Three biased qubits on a chain with YY coupling, and one mode with bond coupling

With Pauli matrices X, Y, Z and an untruncated oscillator a, in units of a's quantum,
H = 0.5(X₁ + Z₁ + X₂ + Z₂ + X₃ + Z₃) − 0.25(Y₁Y₂ + Y₂Y₃) + a†a + (Y₁Y₂ − Y₂Y₃)(a + a†).
Bound the ground energy E from below, by sums of squares and by constraints on the ground state's moments.

Bounds are rounded outwards (lower ones down, upper ones up). Gaps and percentages come from the printed numbers, unless stated otherwise.

H is real and commutes with the relabelling (3 → 1, 1 → 3, a → −a). A Ritz state with up to 20 quanta gives E ≤ −4.19957, which is S ≈ 2.03 below the uncoupled level at −2.166. Dropping the square A†A with A = Y₁Y₂ − Y₂Y₃ + a leaves −2 + 0.5(X₁ + Z₁ + X₂ + Z₂ + X₃ + Z₃) − 0.25(Y₁Y₂ + Y₂Y₃) + 2Y₁Y₃, so E ≥ −5.1606, a gap of 0.47 S.

Any other squares A†A may be dropped too, if what remains acts on the qubits alone. Letting A combine a, a† and qubit operators of the same symmetry gives −4.3819, closing 81% of that gap. Further terms in A, the best pair first, with the runners-up in brackets:
X₁X₃a and X₁X₃a†: −4.3225, 87% closed (in their place, the pair with Z₁Z₃a would reach about −4.3225 and that with Y₁Y₃a −4.3282).
Z₂a and Z₂a†: −4.2883, 91% closed (in their place, the pair with X₁Z₂X₃a would reach about −4.2883 and that with X₂a −4.2886).
X₂a and X₂a†: −4.2721, 92% closed (in their place, the pair with X₁X₂X₃a would reach about −4.2721 and that with iY₂a −4.2728).
Z₁Z₃a and Z₁Z₃a†: −4.2446, 95% closed (in their place, the pair with Y₁Z₂Y₃a would reach about −4.2446 and that with Y₁Y₃a −4.2446).

Pruned and rounded, such a certificate is H = R + Σ Qᵢⱼvᵢ†vⱼ, with Q positive semidefinite and given by its lower triangle:
v = (i(X₁Y₂ − Y₂X₃), i(Y₁X₂ − X₂Y₃), Y₁Y₂ − Y₂Y₃, i(Y₁Z₂ − Z₂Y₃), i(Z₁Y₂ − Y₂Z₃), X₁Y₂Y₃ − Y₁Y₂X₃, a, a†),
Q = [0.023; 0.013, 0.01; 0.104, 0.063, 1.011; −0.013, −0.008, −0.063, 0.01; −0.034, −0.021, −0.167, 0.021, 0.057; −0.017, −0.01, −0.01, 0.01, 0.027, 0.025; 0.048, 0.029, 0.854, −0.029, −0.077, 0.05, 0.874; 0.048, 0.029, 0.146, −0.029, −0.077, −0.05, 0, 0.126].
Expanding reproduces H's terms with oscillators, here up to adjoints and relabelling:
Y₁Y₂a: 0.854 + 0.146 = 1
a†a: 0.874 + 0.126 = 1
iX₁Y₂a: −0.048 + 0.048 = 0
iY₁X₂a: −0.029 + 0.029 = 0
iY₁Z₂a: 0.029 − 0.029 = 0
iZ₁Y₂a: 0.077 − 0.077 = 0
X₁Y₂Y₃a: 0.05 − 0.05 = 0
What remains is R = −2.398 + 0.146(X₁ + X₃) + 0.292(Z₁ + Z₃) + 0.248(X₂ + Z₂) − 0.062(X₁X₂ + X₁Z₂ + X₁X₃ + X₂X₃ + Z₂X₃) − 0.25(Y₁Y₂ + Y₂Y₃) − 0.026(Z₁X₂ + Z₁Z₂ + X₂Z₃ + Z₂Z₃) − 0.102(X₁Z₃ + Z₁X₃) + 1.954Y₁Y₃ + 0.164Z₁Z₃ + 0.252(Y₁X₂Y₃ + Y₁Z₂Y₃), whose lowest eigenvalue gives E ≥ −4.46. This short version closes 73% of the first gap.

Allowing every A that is linear in the oscillator is the same as minimizing ⟨H⟩ over moments of degree 2 with all ⟨A†A⟩ ≥ 0, and gives −4.2446. An eigenstate also has ⟨[H, O]⟩ = 0, which that optimum violates. Of the most violated cases, these four gain most, with shares from unrounded bounds:
[H, X₁Y₂Y₃a] = X₁ − iZ₁Y₃ + 0.5iZ₁Y₃a − i(X₁X₂Y₃a + X₁Y₂X₃a − X₁Y₂Z₃a − X₁Z₂Y₃a − Y₁Y₂Y₃a) − X₁Y₂Y₃a − 2i(Z₁Y₃a² + Z₁Y₃a†a) has the mean 0.26. Imposed alone, it closes 43% of what is left.
[H, Y₁Y₂Z₃a] = −Z₃ − iY₁X₃ − 0.5iY₁X₃a − i(X₁Y₂Z₃a + Y₁X₂Z₃a + Y₁Y₂Y₃a − Y₁Z₂Z₃a − Z₁Y₂Z₃a) − Y₁Y₂Z₃a − 2i(Y₁X₃a² + Y₁X₃a†a) has the mean −0.26. Imposed alone, it closes 43% of what is left.
[H, Z₁X₂a] = −X₁Z₂ + iZ₁Z₂Y₃ − i(Y₁X₂a − Z₁Y₂a) − Z₁X₂a + 0.5iZ₁Z₂Y₃a + 2i(Z₁Z₂Y₃a² + Z₁Z₂Y₃a†a) has the mean 0.19. Imposed alone, it closes 32% of what is left.
[H, X₁Z₂a] = −Z₁X₂ − iX₁X₂Y₃ − i(X₁Y₂a − Y₁Z₂a) − X₁Z₂a − 0.5iX₁X₂Y₃a − 2i(X₁X₂Y₃a² + X₁X₂Y₃a†a) has the mean 0.19. Imposed alone, it closes 32% of what is left.
A ground state has ⟨O†[H, O]⟩ ≥ 0 as well, since O cannot lower its energy. One case limits the fourth moment:
O = a²: ⟨2(Y₁Y₂a†²a − Y₂Y₃a†²a) + 2a†²a²⟩ ≤ 0.

In the table O runs over the products whose commutator fits the degree, and ⟨Oᵢ†[H, Oⱼ]⟩ is a positive matrix. A row keeps the bound from a subset of its constraints if that came out higher.
constraints | moments | lower bound | gap/S | time
degree 2: squares | 111 | −4.2446 | 0.022 | 30 ms
and [H, O] | 111 | −4.2033 | 0.0018 | 40 ms
and O†[H, O] | 111 | −4.2032 | 0.0018 | 0.4 s
degree 4: squares alone | 263 | −4.2446 | 0.022 | 0.4 s
and O†[H, O] for O = a² | 263 | −4.2099 | 0.0051 | 0.2 s
and [H, O] | 263 | −4.20053 | 4.7e-4 | 0.3 s
and O†[H, O] | 263 | −4.20053* | 4.7e-4 | 10 s
*Proved, but the solver was too inaccurate to tell whether these constraints give more.
Squares of degree 4 alone gain nothing, as their quartic terms cannot cancel. The solver's residuals are bounded with the ground state's ‖aᵏψ‖ ≤ 2ᵏ, which follows from taking those powers for O. Maximizing ⟨H⟩ under the last row's constraints gives E ≤ −4.171 with no trial state.

With ⟨H⟩ held below the Ritz bound, the sixth row encloses these moments of the equal mixture of ground states:
moment | first row's optimum (uncertified) | proved
⟨X₁⟩ | −0.170 | [−0.171, −0.165]
⟨Z₁⟩ | −0.170 | [−0.171, −0.165]
⟨X₂⟩ | −0.137 | [−0.108, −0.102]
⟨Z₂⟩ | −0.137 | [−0.108, −0.102]
⟨Y₁Y₂⟩ | 0.003 | [0.0038, 0.0047]
⟨Y₁Y₂a⟩ | −1.852 | [−1.88, −1.84]
⟨a²⟩ | 3.704 | [3.69, 3.75]
⟨a†a⟩ | 3.640 | [3.64, 3.72]